Casimir bounds for Cr₆Cu as a ring of 7

Sites 1…6 are Cr³⁺ (s = 3/2); site 7 is Cu²⁺ (s = 1/2). H = Σ J Sᵢ·Sⱼ over 7 bonds (model values, cm⁻¹):
J = 20 on 1–7, 6–7
J = 12 on 1–2, 2–3, 3–4, 4–5, 5–6
Bound E₀, the lowest of its 8192 energies, by splitting H into solvable pieces.

Bounds are rounded outwards (lower ones down, upper ones up). Gaps, the slack and its shares come from the printed numbers.

If H is a sum of pieces, E₀ is at least the sum of their lowest eigenvalues. S(A) sums the spins on the sites A, so S(A)² = Σ s(s+1) + 2Σ Sᵢ·Sⱼ. Two such spins of sizes a and b, coupled to c (written a ⊗ b → c), have S(A)·S(B) = [c(c+1) − a(a+1) − b(b+1)]/2. Images are under (1 6)(2 5)(3 4).

Minimizing each bond, E₀ ≥ −5×12×(3/2)×(3/2 + 1) − 2×20×(1/2)×(3/2 + 1) = −275. That would need S₂·S(1,3) = −2×3.75 = −7.5, below its minimum −6.

A star is a site with some of its neighbours. A linear program shares the couplings among stars:
  6 S₁·S(2,7) ≥ −6×(3/2)×(2 + 1) = −27; likewise S₆·S(5,7)
  6 S₂·S(1,3) ≥ −6×(3/2)×(3 + 1) = −36; likewise S₅·S(4,6)
  6 S₃·S(2,4) ≥ −6×(3/2)×(3 + 1) = −36; likewise S₄·S(3,5)
  14 S₇·S(1,6) ≥ −14×(1/2)×(3 + 1) = −28
Pairs in several pieces get their full J: 2×6 = 12 on 1–2, 2–3, 3–4; 14 + 6 = 20 on 1–7 (and pairs equivalent by symmetry). So E₀ ≥ −2×27 − 2×36 − 2×36 − 28 = −226.

S(A)², S(B)² and S(A)·S(B) commute, so mixed pieces are solvable too, bonded or not:
  −3 S₁·S(3,4,5,6) + 2 S(3,4,5,6)² is least at 3/2 ⊗ 1 → 5/2: −3×1.5 + 2×2 = −0.5 [2 images]
  −S₃·S(1,5,6,7) + 0.5 S(1,5,6,7)² is least at 3/2 ⊗ 1 → 5/2: −1.5 + 0.5×2 = −0.5 [2 images]
  S₇·S(1,3,4,6) ≥ −(1/2)×(6 + 1) = −3.5
  6 S₂·S(1,3) + 1.5 S(1,3)² is least at 3/2 ⊗ 3 → 3/2: 6×(−6) + 1.5×12 = −18 [2 images]
  −3 S₃·S(1,5) + S(1,5)² is least at 3/2 ⊗ 2 → 7/2: −3×3 + 6 = −3 [2 images]
  2 S₃·S(2,4) ≥ −2×(3/2)×(3 + 1) = −12; likewise S₄·S(3,5)
  17 S₇·S(1,6) + 1.5 S(1,6)² is least at 1/2 ⊗ 2 → 3/2: 17×(−1.5) + 1.5×6 = −16.5
  −S₇·S(2,5) ≥ −(1/2)×3 = −1.5
  S₁·S₂ ≥ −(3/2)×(3/2 + 1) = −3.75; likewise S₅·S₆
  S₁·S₆ ≥ −(3/2)×(3/2 + 1) = −3.75
Pairs in several pieces get their full J: 6 + 4 + 2×1 = 12 on 1–2; 4 + 3 − 1 − 2×3 = 0 on 1–3; 4 − 1 − 3 = 0 on 1–4, 2–4; 2 + 1 − 3 = 0 on 1–5; 3 + 3×1 − 2×3 = 0 on 1–6; 17 + 3×1 = 20 on 1–7; 6 + 4 + 2 = 12 on 2–3; 1 − 1 = 0 on 2–7, 3–7; 2×4 + 2×2 = 12 on 3–4 (and pairs equivalent by symmetry). Subtract the squares' s(s+1) terms, 32×3.75 + 1×0.75 = 120.75. So E₀ ≥ −2×0.5 − 2×0.5 − 3.5 − 2×18 − 2×3 − 2×12 − 16.5 − 1.5 − 2×3.75 − 3.75 − 120.75 = −221.5.

Any state's mean energy bounds E₀ from above. A collinear state with 2, 4, 6 down frustrates 1–7 and gives −5×27 − 15 + 15 = −135. In a coupled state Sᵢ acts as gᵢS(A) (projection theorem), with g = 1 at first. Joining A to B adds the energy K times the product S(A)·S(B), where K = Σ J gᵢgⱼ over the bonds between them:
  Align S(4,6) to 3: g = 1/2.
  S₁ with S₇, 3/2 ⊗ 1/2 → 1: product (2 − 3.75 − 0.75)/2 = −1.25, K = 20, energy −25; g scales by (3.75 − 1.25)/2 = 5/4 and −1/4.
  S(1,7) with S₂, 1 ⊗ 3/2 → 1/2: product (0.75 − 2 − 3.75)/2 = −2.5, K = 12×(5/4) = 15, energy −37.5; g scales by (2 − 2.5)/0.75 = −2/3 and 5/3.
  S(1,2,7) with S₃, 1/2 ⊗ 3/2 → 1: product (2 − 0.75 − 3.75)/2 = −1.25, K = 12×(5/3) = 20, energy −25; g scales by (0.75 − 1.25)/2 = −1/4 and 5/4.
  S(1,2,3,7) with S₅, 1 ⊗ 3/2 → 5/2: product (8.75 − 2 − 3.75)/2 = 1.5, K = 0, energy 0; g scales by (2 + 1.5)/8.75 = 2/5 and 3/5.
  S(1,2,3,5,7) with S(4,6), 5/2 ⊗ 3 → 1/2: product (0.75 − 8.75 − 12)/2 = −10, K = 12×(1/2)×(1/2) + 2×12×(1/2)×(3/5) + 20×(−1/60)×(1/2) = 301/30, energy −301/3.
So E₀ ≤ −2×25 − 37.5 − 301/3 = −1127/6, with S = 1/2.

method | certified E₀ | relative gap to −202.17
7 bonds | ≥ −275.00 | 36%
+ 7 stars | ≥ −226.00 | 12%
16 pieces as above | ≥ −221.50 | 9.6%
best mixed pieces found (0.1 s) | ≥ −211.87 | 4.8%
SDP, ⟨O†O⟩ ≥ 0 for O linear in the spins (12 moments, <0.1 s) | ≥ −263.70 | 30%
SDP, O quadratic (123 moments, 0.1 s) | ≥ −204.35 | 1.1%
collinear | ≤ −135.00 | 33%
coupled | ≤ −187.83 | 7.1%
diagonalization (blocks ≤ 240, 0.2 s) | −202.18 to −202.17 | 0

Uncertified ⟨Sᵢ·Sⱼ⟩, averaged over images, in the ground state (coupled state in brackets): −3.06 (−3.06) on 1–2, −0.82 (−0.58) on 1–7, −2.51 (−2.54) on 2–3, −2.97 (−2.50) on 3–4. The last split's slack, −202.17 + 221.5 = 19.33, divides among its pieces by how far their means in that state (from unrounded correlations) exceed their minima:
piece | mean | minimum | share with images
S₁·S₆ | 0.4 | −3.75 | 21%
−3 S₃·S(1,5) + S(1,5)² | −1.44 | −3 | 16%
−3 S₁·S(3,4,5,6) + 2 S(3,4,5,6)² | 0.74 | −0.5 | 13%
2 S₃·S(2,4) | −10.96 | −12 | 11%
−S₃·S(1,5,6,7) + 0.5 S(1,5,6,7)² | 0.38 | −0.5 | 9%
S₇·S(1,3,4,6) | −1.8 | −3.5 | 9%
S₁·S₂ | −3.06 | −3.75 | 7%
17 S₇·S(1,6) + 1.5 S(1,6)² | −15.4 | −16.5 | 6%
6 S₂·S(1,3) + 1.5 S(1,3)² | −17.56 | −18 | 5%
−S₇·S(2,5) | −0.81 | −1.5 | 4%
Rounding makes the shares total 101%.

Diagonalization finds S = 1/2 for the ground state. It puts other total spins, led by 3/2, above −196.57, so at least 5.6 cm⁻¹ higher.